The lowest [3,1]D level of four electrons on a many-valley donor of charge 18, by projecting the repulsion

In an isotropic effective-mass model, four electrons with spin and valley labels are bound to a fixed charge Z = 18. In the continuum and in effective hartree, H = Σᵢ(pᵢ²/2 − 18/rᵢ) + Σᵢ<ⱼ 1/rᵢⱼ. The sector [3,1]D has an orbital function of Young symmetry [3,1] (three electrons can share an orbital, but not four), L = 2 and even parity, with multiplets at E₁ ≤ E₂ ≤ …. Enclose E₁.

Bounds and ranges are rounded outwards (lower ends down, upper ends up), with the blocks' levels rounded down. The shares kept and each step's gap come from the printed numbers.

Without repulsion the orbitals lie at −162/n², and [3,1]D begins with 1s³3d at −504; 1s³4d at −496.125. So E₁ ≥ −504. As Z → ∞ the lowest level becomes 1s³3d. The hydrogenic Slater integrals of 1s³3d, in units of Z, are F⁰ = 5/8 for 1s²; F⁰ = 1819/16384, G² = 81/65536 for 1s3d.

For a projector P on pair functions, Cauchy–Schwarz gives 1/r₁₂ ≥ P(P r₁₂ P)⁻¹P (Bazley). With a single function this replaces ⟨1/r₁₂⟩ by 1/⟨r₁₂⟩. At Z = 18 the six pairs of 1s³3d [3,1]D are:
pair | number | ⟨1/r₁₂⟩ | ⟨r₁₂⟩ | share kept
1s² [2]S | 3 | F⁰ = 11.25 | 0.1215 | 73%
1s3d [1,1]D | 2 | F⁰ − G²/5 = 1.994 | 0.5896 | 85%
1s3d [2]D | 1 | F⁰ + G²/5 = 2.003 | 0.5894 | 85%
Summed over pairs, that keeps 29.8 of a repulsion of 39.7.

Let P cover all pairs from 1s, 3d, so that an electron outside this set feels no repulsion. Lower all omitted orbitals of each l to the first of them, written for instance ≥4d (Fox). This comparison Hamiltonian splits into blocks. The inner block, with all four in the set, has seven states, starting at −474.226. The others have infinitely degenerate levels. Here are the lowest few, one for each symmetry of the core, which is named by its largest component:
1s³ [3]S + ≥4d: −461.315 − 162/16 ≥ −471.440
1s² [2]S + ≥2p, ≥2p: −315.772 − 162/4 − 162/4 ≥ −396.772
No such block undercuts −474.226, so E₁ ≥ −474.226.

Next we add hydrogenic shells or compact orbitals r^(l+j) exp(−36r), j = 0, 1, …, whose one-electron levels are also replaced by lower bounds. Compact (1,1) means one s and one p in all. At each step E₁ lies above the lesser of the two block columns, and below full CI in the same orbitals, all verified in interval arithmetic. Gaps are relative to 38.492, the best CI energy's rise above −504, and times leave out the integrals and the other moves.
step | added | states | inner block's lowest level | lowest other block | CI | gap | seconds | other moves tried, and their gaps
1 | 1s, 3d | 7 | −474.226 | [3]S + ≥4d at −471.440 | −464.259 | 26% | 0.2 | –
2 | compact (1,1) | 40 | −468.547 | [3]S + ≥4d at −465.757 | −464.572 | 10% | 0.1 | 4d: 25%
3 | compact (2,2,1) | 444 | −467.149 | [3]S + ≥4d at −464.367 | −464.925 | 5.8% | 0.3 | 4d: 9.0%
4 | compact (3,3,2,1) | 3292 | −466.719 | [3]S + ≥4d at −463.963 | −465.044 | 4.4% | 1.5 | 4d: 4.4%; 4f: 5.8%
5 | 4d | 5406 | −466.581 | [3]S + ≥5d at −460.318 | −465.421 | 3.0% | 1.0 | compact (5,4,3,2): 3.7%; 4f: 4.3%
6 | compact (5,4,3,2) | 20254 | −466.362 | [3]S + ≥5d at −460.138 | −465.459 | 2.3% | 3.9 | 5d: 2.8%; 4f: 3.0%
7 | 5d | 27990 | −466.325 | [3]S + ≥6d at −458.158 | −465.496 | 2.2% | 5.7 | 4f: 2.3%
8 | 6d | 37839 | −466.309 | [3]S + ≥7d at −456.965 | −465.508 | 2.1% | 7.3 | 4f: 2.1%
Thus −466.309 ≤ E₁ ≤ −465.508, from step 8.

These diagnostics are uncertified, and use unrounded values. The last CI state's repulsion of 37.2 comes mainly from the pair symmetries below. The fourth column is the share that the projection misses in each step's own CI state. The last is how far the lowest inner level, whichever state that then is, falls if this symmetry's repulsion is dropped.
symmetry | pairs | repulsion | missed at steps 1–8 | fall
[2]S | 3.00 | 32.1 | 27%, 6.7%, 3.3%, 2.4%, 2.4%, 1.9%, 1.9%, 1.9% | 32.3
[1,1]D | 2.00 | 3.35 | 15%, 15%, 14%, 11%, 4.5%, 3.2%, 2.5%, 2.3% | 3.48
[2]D | 1.00 | 1.68 | 15%, 15%, 14%, 11%, 4.6%, 3.3%, 2.6%, 2.3% | 1.70
In all 0.72 is missed, 84% of it in [2]S pairs, against a last gap of 0.801. Traces aside, the CI state (in brackets, the inner block's) has 3.000 (3.000) s and 1.000 (1.000) d electrons, and in unscreened orbitals it includes 93.6% (95.3%) 1s³3d and 5.3% (3.7%) 1s³4d.

The [3,1]D continuum starts at the lowest [3]S level of three electrons, which a separate calculation puts in [−453.06, −453.05]. So E₁ is bound by 12.44 to 13.26. With the inner block's next level in place of its lowest, the lower bound on E₂ first clears −465.508 at step 3, with −464.367, and reaches −460.817 at step 8, which proves E₂ − E₁ ≥ 4.691.

Beyond first order, Δ = E₁ + (14/9)Z² − 2.20782Z lies in [−2.050, −1.248]. Projection and CI at other charges give:
Z = 6 (1s, 3d–5d, 4f + 14 compact): E₁ in [−44.212, −44.044], Δ in [−1.459, −1.290]
Z = 10 (1s, 3d–5d + 14 compact): E₁ in [−135.121, −134.754], Δ in [−1.644, −1.276]